A particle in a polyiamond of 28 triangles

·· ·· ▲A ·· ·· ·· ·· ··
▼B ▲C ▼D ▲E ▼F ▲G ·· ··
▲H ▼I ▲J ▼K ▲L ▼M ▲N ··
▼O ▲P ▼Q ▲R ▼S ▲T ▼U ▲V
▲W ▼X ▲Y ▼Z ▲a ▼b ·· ··

These equilateral triangles of side 1 are joined along their common edges. Bound the lowest eigenvalue λ₁ of the continuum −∇² with hard walls. How fast do the bounds converge?

Bounds are rounded outwards (lower ones down, upper ones up), and the tabulated levels μ are rounded down. Gaps and errors come from the printed numbers.

The area is 7√3, so Faber–Krahn gives λ₁ ≥ 1.498. Along the three lattice directions, chord lengths ℓ are at most (4, 4, 4) in J, K, L, Q, R and S; (4, 4, 3) in E, I, M, P, T and Z; (4, 3, 3) in C, D, F, G, H, N, O, U, X, Y, a and b. Each chord costs at least π²/ℓ², |∇ψ|² is 2/3 of the three squared derivatives' sum, and no triangle, listed or not, has a smaller Σ1/ℓ² than the first, so λ₁ ≥ (2π²/3)(1/16 + 1/16 + 1/16) ≥ 1.233.

Crouzeix–Raviart functions are linear on each triangle and match only at edge midpoints. Their lowest level μ obeys μu = 16u − 4s, where s sums u over the other edges of an edge's two triangles. By Collatz–Wielandt, the largest s/u for any positive u on the 34 inner edges bounds μ from below:

edge | u | s | s/u ≤
AD | 26 | 43 + 51 = 94 | 3.616
BC | 27 | 43 + 52 = 95 | 3.519
CD | 43 | 26 + 27 + 52 + 51 = 156 | 3.628
CI | 52 | 27 + 43 + 42 + 76 = 188 | 3.616
DE | 51 | 26 + 43 + 41 + 75 = 185 | 3.628
EF | 41 | 51 + 75 + 21 = 147 | 3.586
EK | 75 | 51 + 41 + 91 + 89 = 272 | 3.627
FG | 21 | 41 + 35 = 76 | 3.620
GM | 35 | 21 + 69 + 37 = 127 | 3.629
HI | 42 | 52 + 23 + 76 = 151 | 3.596
HO | 23 | 42 + 39 = 81 | 3.522
IJ | 76 | 52 + 42 + 91 + 90 = 275 | 3.619
JK | 91 | 75 + 76 + 90 + 89 = 330 | 3.627
JQ | 90 | 76 + 91 + 72 + 87 = 326 | 3.623
KL | 89 | 75 + 91 + 69 + 87 = 322 | 3.618
LM | 69 | 35 + 89 + 87 + 37 = 248 | 3.595
LS | 87 | 89 + 69 + 86 + 70 = 314 | 3.610
MN | 37 | 35 + 69 + 28 = 132 | 3.568
NU | 28 | 37 + 43 + 20 = 100 | 3.572
OP | 39 | 23 + 72 + 44 = 139 | 3.565
PQ | 72 | 90 + 39 + 44 + 87 = 260 | 3.612
PX | 44 | 39 + 72 + 20 + 28 = 159 | 3.614
QR | 87 | 90 + 72 + 86 + 67 = 315 | 3.621
RS | 86 | 87 + 87 + 67 + 70 = 311 | 3.617
RZ | 67 | 87 + 86 + 36 + 34 = 243 | 3.627
ST | 70 | 87 + 86 + 43 + 37 = 253 | 3.615
TU | 43 | 28 + 70 + 37 + 20 = 155 | 3.605
Tb | 37 | 70 + 43 + 20 = 133 | 3.595
UV | 20 | 28 + 43 = 71 | 3.550
WX | 20 | 44 + 28 = 72 | 3.600
XY | 28 | 44 + 20 + 36 = 100 | 3.572
YZ | 36 | 67 + 28 + 34 = 129 | 3.584
Za | 34 | 67 + 36 + 20 = 123 | 3.618
ab | 20 | 37 + 34 = 71 | 3.550

So μ ≥ 16 − 4×127/35 = 52/35, from GM. Liu's bound 1/λ₁ ≤ 1/μ + (0.1893h)² allows for what such functions miss on triangles of side h. With h = 1 it gives λ₁ ≥ 1.410. From above, take a continuous piecewise linear ψ with these values on the lattice with h = 1/2, where dots lie on the wall:

             ·
           ·   ·
 ·   ·   ·   3   ·   ·   ·
   ·   3   6   8   7   5   ·
     ·   8  13  14  12   7   ·
   ·   7  14  18  18  14   7   ·
 ·   5  12  18  20  18  12   6   ·
   ·   7  14  18  18  14   8   2   ·
     ·   8  12  14  12   7   ·   ·   ·
   ·   2   6   7   7   5   ·
 ·   ·   ·   ·   ·   ·   ·

With Σψ² = 5266 and Σψψ′ = 14140 over neighbouring pairs, λ₁ ≤ 32(15798 − 14140)/(15798 + 14140) ≤ 1.773. On finer meshes, the same two methods give:

h | edges | μ | lower | upper | gap/upper | time
1/2 | 152 | 1.6412 | 1.6174 | 1.7636 | 8.3% | 20 ms
1/4 | 640 | 1.67183 | 1.66559 | 1.70970 | 2.6% | 30 ms
1/8 | 2624 | 1.681968 | 1.68038 | 1.69394 | 0.80% | 80 ms
1/16 | 10624 | 1.6853246 | 1.684927 | 1.689191 | 0.25% | 1.0 s (also bounding λ₂ to λ₅)

Given λ₂ ≥ 4.14 from the last mesh, Lehmann–Goerisch with 2201 quartic functions narrows this to 1.687022 ≤ λ₁ ≤ 1.687033.

Against λ₁ ≈ 1.687028, halving h divides the lower bound's error by 3.25, 3.22 and 3.16 in turn, and the upper bound's by 3.38, 3.28 and 3.20. The widest corners are 240°, where ψ grows as r^(3/4), so the factor should tend to 2^(3/2) = 2.83 rather than 4.